Moment hierarchy for the spin-1/2 Heisenberg model on the ruby lattice, J = (−1, 0.2)

Spins 1/2 sit on the infinite ruby lattice (3.4.6.4). Its 2D cell has six sites (A1 to A6), and A4(0,1) is A4 shifted by (0,1) cells. Each cell's twelve bonds form two symmetry classes:
class 1, J₁ = −1: A1–A3, A1–A6, A2–A4, A2–A5, A3–A6, A4–A5 (making triangles)
class 2, J₂ = 0.2: A1–A2, A1–A4(0,1), A2–A3(−1,0), A3–A5(0,1), A4–A6(−1,0), A5–A6 (making hexagons)
H = Σ J Sᵢ·Sⱼ counts each bond once, with ħ = 1. Bound the ground-state energy per site, e.

Bounds and proved ranges are rounded outwards (lower ends down, upper ends up), and a tiny safety margin can shift even round values. Gaps and percentages come from the printed numbers.

Let c₁, c₂ be the means of ⟨S·S⟩ over each class. Then e = −c₁ + 0.2 c₂. Adding angular momenta shows −c₁ ≥ −1/4 on a bond and 2c₂ ≥ −1 on a two-arm star (A1, A2, A4(0,1)). Multiplying by 1 and 0.1 and summing gives e ≥ −0.3500.

Any state bounds e from above. These repeat a unit along the given cell vectors, perhaps with commuting or disjoint gates on top, so that interval arithmetic can evaluate them on the infinite lattice.
optimized unit | repeated by | e ≤
six unentangled spins | (1,0) (0,1) | −0.3 + 10⁻⁶
six spins with 12 commuting gates exp(−iθSᶻSᶻ), one a bond, in local axes | (1,0) (0,1) | −0.3045
one 12-site cluster | (1,0) (1,−2) | −0.3050
one 12-site cluster joined by three 4-site gates | (1,0) (1,−2) | −0.3075

The matrix ⟨P†Q⟩ over any list of operators is positive semidefinite in every state. A ground state averaged over symmetries keeps its energy, so entries can be equated under translations and 12 point operations, and many vanish or coincide by spin symmetries and time reversal. Optimizing over the remaining entries, or moments, is a semidefinite program, whose dual certificate is verified in interval arithmetic. The list is centred on A1, with 1 included, and reach is the sum of an operator's sites' distances from the centre, in bonds. For example, with A1, A3, A2 as sites 0 to 2, the matrix's real part, summed over components, includes
P \ Q | S₀ | S₁ | S₂ | iS₀×S₁ | iS₀×S₂
S₀ | 3/4 | c₁ | c₂ | −c₁ | −c₂
S₁ | c₁ | 3/4 | ⟨S₁·S₂⟩ | c₁ | 0
S₂ | c₂ | ⟨S₁·S₂⟩ | 3/4 | 0 | c₂
iS₀×S₁ | −c₁ | c₁ | 0 | 3/8 − (1/2)c₁ | (1/2)⟨S₁·S₂⟩
iS₀×S₂ | −c₂ | 0 | c₂ | (1/2)⟨S₁·S₂⟩ | 3/8 − (1/2)c₂

rung | operators added (how many) | moments | e ≥ | relative gap to −0.3075 | uncertified c₁, c₂ | seconds
1 | Sᵢ to reach 1 (5) | 5 | −0.9001 | 193% | 0.75, −0.75 | <0.1
2 | Sᵢ to reach 5 (61) | 73 | −0.9001 | 193% | 0.75, −0.75 | <0.1
3 | Sᵢ·Sⱼ on bonds to reach 6 (38) | 147 | −0.3433 | 12% | 0.25, −0.48 | <0.1
4 | Sᵢ×Sⱼ on bonds to reach 8 (67) | 418 | −0.3198 | 4.0% | 0.25, −0.36 | 0.4
5 | rank-2 SᵢSⱼ on bonds to reach 6 (38) | 418 | −0.3198 | 4.0% | 0.25, −0.36 | 0.3
6 | products of spins two steps apart to reach 3 (57) | 936 | −0.3142 | 2.2% | 0.25, −0.34 | 1
7 | three-spin products to reach 3 (64) | 1394 | −0.3132 | 1.9% | 0.25, −0.33 | 3
8 | Sᵢ to reach 8 (145); Sᵢ·Sⱼ on bonds to reach 15 (251); Sᵢ×Sⱼ on bonds to reach 12 (148); rank-2 SᵢSⱼ on bonds to reach 12 (148); products of spins two steps apart to reach 7 (306); three-spin products to reach 5 (136) | 6983 | −0.3124 | 1.6% | 0.25, −0.33 | 190
Rank 2 is the symmetric traceless part of the tensor product, and pairs two steps apart get all three products. Three-spin products live on connected triples, as Sᵢ(Sⱼ·Sₖ) and Sᵢ·(Sⱼ×Sₖ). The levels of a bond require −c₁ ≥ −0.25, but rungs 1 and 2 have −0.75 and −0.75. Rung 3 has −0.25.

Starting from rung 7's −0.3132, each group of operators is either dropped or extended by one shell, and the extensions' gains were used to choose rung 8:
operators | e ≥ if dropped | next reach (how many) | moments | e ≥ if extended
Sᵢ | −0.3154 | 6 (85) | 1643 | −0.3131
Sᵢ·Sⱼ on bonds | −0.3133 | 7 (62) | 1499 | −0.3132
Sᵢ×Sⱼ on bonds | −0.3149 | 9 (97) | 1668 | −0.3131
rank-2 SᵢSⱼ on bonds | −0.3132 | 7 (62) | 1499 | −0.3132
products of spins two steps apart | −0.3150 | 4 (126) | 1893 | −0.3130
three-spin products | −0.3142 | 4 (88) | 1635 | −0.3132
Dropping Sᵢ costs most, 0.0022 or 39% of that rung's gap. Adding Sᵢ·Sⱼ on bonds gained 0.5568 at first, but only 0.0001 of that is lost by dropping them now.

Rung 8 raises the −0.3500 worked out above to −0.3124, with a separate certificate that isn't printed. So −0.3124 ≤ e ≤ −0.3075, which is 0.0075 to 0.0124 below the unentangled state's −0.3. Quantum Monte Carlo on 864 sites at temperature 1/40 gives an uncertified −0.3106 ± 0.0001, 37% of the way from the lower bound to the upper. Minimizing and maximizing a mean under rung 7 and e ≤ −0.3075 bounds it too.
symmetry-averaged mean | rung 8, uncertified | best trial state | proved range
c₁ | 0.246 | 0.246 | ≥ 0.233
c₂ | −0.329 | −0.307 | −0.373 to −0.287
S·S on A1–A5 (2 steps) | −0.288 | not run | −0.336 to −0.240
S·S on A1–A4 (2 steps) | −0.277 | not run | −0.311 to −0.236
S·S on A1–A5(1,0) (3 steps) | −0.264 | not run | −0.353 to −0.166
S·S on A1–A5(−1,1) (3 steps) | −0.218 | not run | −0.341 to −0.038
S·S on A1–A2(1,−1) (4 steps) | −0.216 | not run | not run

At other values of J₂, rung 7 and a state with commuting gates, its repeating unit and angles chosen afresh for each row, give these bounds, beside the rung's uncertified means:
J₂ | e ≥ | e ≤ | relative gap | c₁ | c₂ | S·S on A1–A5
−0.4 | −0.3501 | −0.3499 | 0.057% | 0.25 | 0.25 | 0.25
−0.2 | −0.3001 | −0.2999 | 0.067% | 0.25 | 0.25 | 0.25
0 | −0.2501 | −0.2499 | 0.080% | 0.25 | −0.08 | −0.08
0.4 | −0.3828 | −0.3663 | 4.5% | 0.24 | −0.36 | −0.28
0.6 | −0.4568 | −0.4335 | 5.4% | 0.23 | −0.38 | −0.27
1 | −0.6141 | −0.5776 | 6.3% | 0.21 | −0.41 | −0.24